The Ising ferromagnet in a field on a three-dimensional net with coordination 4, from its Lee–Yang zeros

The infinite net has sites A, B, C and D in each cell (r₁,r₂,r₃). The bonds are A–B, A–C, A–C(0,−1,0), A–D(0,0,−1), B–C, B–D(−1,0,0), B–D(−1,0,−1), C–D and their translates, where a bare letter means cell 0. Relative to all spins up, each bond of unlike spins has weight u = e^(−2βJ) = 3/5, and each down spin z = e^(−2βh) = 2/3. Bound p = lim (ln Z)/N per site.

Bounds are rounded outwards (lower ones down, upper ones up), and the table's gaps come from the printed numbers.

By Lee and Yang all zeros lie at z = e^(iθ), so p is the mean of g(x) = ½ ln(1/9 + (2/3)x) over x = 2 − 2cos θ in [0, 4], and g's derivatives alternate in sign. The cluster expansion p = Σ bₖzᵏ gives cₖ = ⟨cos kθ⟩ = −k bₖ, and then ⟨x⟩ = 2 − 2c₁, ⟨x²⟩ = 6 − 8c₁ + 2c₂, and so on.

A cell has four sites of coordination 4, eight bonds, one triangle and no four-rings. Expanding the density of down spins on Weitz's tree of self-avoiding walks gives:
b₁ = u⁴, so c₁ = −81/625
b₂ = 2u⁶ − (5/2)u⁸, so c₂ ≈ −0.1026
b₃ = (1/4)u⁶ + (21/4)u⁸ − (61/4)u¹⁰ + (121/12)u¹², so c₃ ≈ −0.08875
b₄ = (3/2)u⁸ + (29/2)u¹⁰ − (155/2)u¹² + (223/2)u¹⁴ − (201/4)u¹⁶, so c₄ ≈ −0.06948
b₅ = (17/2)u¹⁰ + (67/2)u¹² − (1447/4)u¹⁴ + (3453/4)u¹⁶ − (3303/4)u¹⁸ + (5649/20)u²⁰, so c₅ ≈ −0.05416
b₆ = (1/2)u¹⁰ + (359/8)u¹² + (41/4)u¹⁴ − (12247/8)u¹⁶ + (16952/3)u¹⁸ − (69463/8)u²⁰ + (24893/4)u²² − (41183/24)u²⁴, so c₆ ≈ −0.04239
The next cₖ are about −0.0322, −0.0228, −0.0145, −0.00771, −0.00200.

For k = 0, 1, …, the moments mₖ = ⟨xᵏ⟩ begin 1, 1412/625, 533712/78125, then about 22.8338, 80.0482, 288.504. The means of (4 − x)xᵏ begin 1088/625, 172288/78125, then about 4.49228, 11.2869, 31.6891. These means, and the rules and series below, use the unrounded cₖ.

A Gauss, Radau or Lobatto rule replaces the spectrum by a few weighted nodes with the same moments up to order K, fixing none, one or both ends of x's range as nodes. The others are the roots of a polynomial that is orthogonal under the weight which vanishes at those ends. The rule integrates a Hermite interpolant of g, whose remainder has one sign, so rules with a node at 0 give lower bounds and the others upper bounds.
K = 1: Lobatto gives (272/625) g(0) + (353/625) g(4) ≈ −0.4781 + 0.2885, so p ≥ −0.190.
   Gauss gives g(1412/625), so p ≤ 0.241.
K = 2: Radau gives 0.2529 g(0) + 0.7471 g(3.024) ≈ −0.278 + 0.282, so p ≥ 0.004.
   Radau gives 0.6369 g(1.267) + (659/1815) g(4) ≈ −0.0144 + 0.1855, so p ≤ 0.172.
K = 3: Lobatto gives 0.1646 g(0) + 0.5515 g(2.037) + 0.2839 g(4) ≈ −0.181 + 0.106 + 0.145, so p ≥ 0.070.
   Gauss, from the roots of x² − 4.2836x + 2.8460, gives 0.4555 g(0.8222) + 0.54449 g(3.4614) ≈ −0.0949 + 0.2405, so p ≤ 0.146.
K = 4: Radau, from the roots of x² − 5.05556x + 5.18030, gives 0.11395 g(0) + 0.43418 g(1.428) + 0.45187 g(3.6275) ≈ −0.1252 + 0.0133 + 0.2097, so p ≥ 0.097.
   Radau, from the roots of x² − 3.2945x + 1.5930, gives 0.3469 g(0.5887) + 0.4308 g(2.706) + 0.2223 g(4) ≈ −0.119 + 0.140 + 0.114, so p ≤ 0.135.

Gaps are relative to the last row's midpoint, p ≈ 0.124, and K = 9 is skipped.
K | p ≥ | p ≤ | gap/p
5 | 0.110 | 0.130 | 16%
6 | 0.116 | 0.127 | 8.9%
7 | 0.1199 | 0.1255 | 4.5%
8 | 0.1216 | 0.1248 | 2.6%
10 | 0.12317 | 0.12415 | 0.79%
11 | 0.12347 | 0.12404 | 0.46%
These rules and 11 exact moments took 6 s. Up to K = 1 the lower rules don't beat the trivial p ≥ 0. The cluster expansion begins with about 0.08640 + 0.02281 + 0.008765 + 0.003431 ≈ 0.1214. Over a range of z, K = 8 gives:
z | p ≥ | p ≤
1/10 | 0.013504 | 0.013505
1/4 | 0.036149 | 0.036151
1/2 | 0.08273 | 0.08302
2/3 | 0.1216 | 0.1248
3/4 | 0.1429 | 0.1508
9/10 | 0.174 | 0.209

The magnetization is M = ⟨(5/9)/(1/9 + (2/3)x)⟩. That function's derivatives have the opposite signs, so the K = 11 rules swap sides and give 0.625 ≤ M ≤ 0.637. Using only |cₖ| ≤ 1 beyond order 11 would leave a gap of 0.0034 in p, 6.0 times the one in the row K = 11.